Temple's bound for CH⁶⁺ as a diatomic

Nuclei 1,2, of charges 6, 1, are fixed on the z axis at 0 and 2. An electron in ℝ³, at distances r₁, r₂ from them, has H = −½Δ − 6/r₁ − 1/r₂ in atomic units. We enclose its ground energy E from a trial function's mean ⟨H⟩ and variance σ².

Bounds are rounded outwards (lower ones down, upper ones up), and gaps come from the printed numbers. Each basis's ⟨H⟩ and Eckart's numerator are rounded up, and ρ and Eckart's denominator down.

The point group is C∞v, and no two sites are equivalent. The distances, which the sums use unrounded, are
site | to 1 | to 2 | others' charge/distance, summed | ⟨H⟩ in its 1s orbital
1 | 0 | 2 | 0.500 | −18.5
2 | 2 | 0 | 3.00 | −3.34

The ground state has no node, so the group leaves it unchanged, and all trial functions below are invariant too. If ρ is at most the next level of that symmetry, then ⟨(H−E)(H−ρ)⟩ ≥ 0, so E ≥ ⟨H⟩ − σ²/(ρ − ⟨H⟩) once ⟨H⟩ < ρ. Birman–Schwinger with N Sturmian shells on each of the 2 sites and a bounded tail certifies these floors under the first three such levels:
N | lowest | second | third | time
2 | −20.1 | −5.61 | −5.56 | 10 ms
4 | −19.3 | −5.33 | −5.13 | 10 ms
6 | −18.9 | −5.25 | −5.00 | 10 ms
8 | −18.8 | −5.22 | −4.96 | 20 ms
12 | −18.6 | −5.19 | −4.93 | 50 ms
20 | −18.53 | −5.171 | −4.905 | 0.2 s
So take ρ = −5.18.

As a first trial function u, add up
3e^(−4r₁²) + 10e^(−20r₁²) + 7e^(−120r₁²).
With T = −½Δ and V = T − H, normalized u has ⟨T⟩ = 18.5, ⟨V⟩ = 36.8, ‖Tu‖² = 1252.5, 2⟨Tu,Vu⟩ = 3164.4 and ⟨V²⟩ = 2551.8. So ⟨H⟩ is in [−18.4, −18.3] and σ² = ‖Hu‖² − ⟨H⟩² ≈ 1252.5 − 3164.4 + 2551.8 − 335.2, from unrounded integrals, is at most 305, which gives E ≥ −18.4 − 305/13.12 ≥ −41.7.

Now give each site Gaussians with exponents 1×2.5ʲ, j = 0–31 for s, 1–10 for p, 1–6 for d and 2–4 for f, and keep their combinations of that symmetry; the interval integrals take 0.6 s. Temple uses the Ritz vector, and Lehmann's bound is Temple's maximized over the basis, which grows in j or in angular momentum, whichever gives the smaller σ². The split is the percentage of σ² within 0.02 of a site, from 0.02 to 0.2, and beyond 0.2 (uncertified).
basis | size | ⟨H⟩ | σ² ≤ | split | Temple | Lehmann | its gap/(−E)
s, j≤3 | 8 | −17.11 | 338 | 42/52/6 | −45.5 | −20.2 | 17%
s, j≤6 | 14 | −18.46 | 225 | 89/11/<1 | −35.5 | −20.2 | 9.4%
s, j≤10 | 22 | −18.49 | 44.0 | 100/<1/<1 | −21.8 | −19.7 | 6.5%
s, j≤15 | 32 | −18.499 | 4.60 | 100/<1/<1 | −18.85 | −18.79 | 1.6%
s, j≤20 | 42 | −18.4999 | 0.471 | 99/<1/1 | −18.536 | −18.535 | 0.19%
s, j≤25 | 52 | −18.49996 | 0.0525 | 90/1/9 | −18.5040 | −18.5039 | 0.021%
s, j≤31 | 64 | −18.499965 | 0.00840 | 36/8/56 | −18.50060 | −18.50059 | 0.0034%
sp, j≤31 | 84 | −18.500073 | 0.00665 | 46/7/47 | −18.50058 | −18.50057 | 0.0027%
spd, j≤31 | 96 | −18.500075 | 0.00660 | 47/7/46 | −18.50058 | −18.50057 | 0.0027%
spdf, j≤31 | 102 | −18.500075 | 0.00660 | 47/7/46 | −18.50058 | −18.50057 | 0.0027%
In the last row Temple's bound is 0.00660/13.3 ≈ 0.00050 under ⟨H⟩, and beats the Sturmian floor −18.53.

Raising the top exponent from 931323 to 9.1×10⁷ divides σ² by 9.8 and lifts Temple's bound by 0.31, while the unrounded ⟨H⟩ moves by 2×10⁻⁷. In the row s, j≤3, Lehmann's vector cuts Temple's error, measured from −18.500075, 16-fold although only 16% of it is the wanted state; 72% is the last row's second Ritz state, at −5.02.

Leaving out some of the 102 functions moves the two unrounded bounds as follows:
left out | ⟨H⟩ rises by | Lehmann falls by
j>10 | 0.00017 | 1.1
exponents up to 2.5 | 0.073 | 0.024
p | 0.00011 | 2.1×10⁻⁵
d | 2.5×10⁻⁶ | 1.8×10⁻⁶
f | 9.1×10⁻⁸ | 1.4×10⁻⁷
those on {1} | 15 | no bound is left
those on {2} | 1.1×10⁻⁶ | 4.0×10⁻⁷

With ρ = −5.61 from N = 2, Temple's last gap would be 0.00051 in place of 0.00050. Lehmann's method with two levels under ρ = −4.91 gives E ≥ −18.50056. Its floor for the second level of this symmetry is no better than the Sturmian one, which, with the second Ritz value, puts that level in [−5.18, −5.01], which is [13.32, 13.50] above E. By Eckart's inequality, at most (⟨H⟩ − E)/(ρ − E) ≤ 0.00049/13.3 ≤ 3.7×10⁻⁵ of the last Ritz vector's squared norm lies outside the true state. Altogether −18.50056 ≤ E ≤ −18.500075.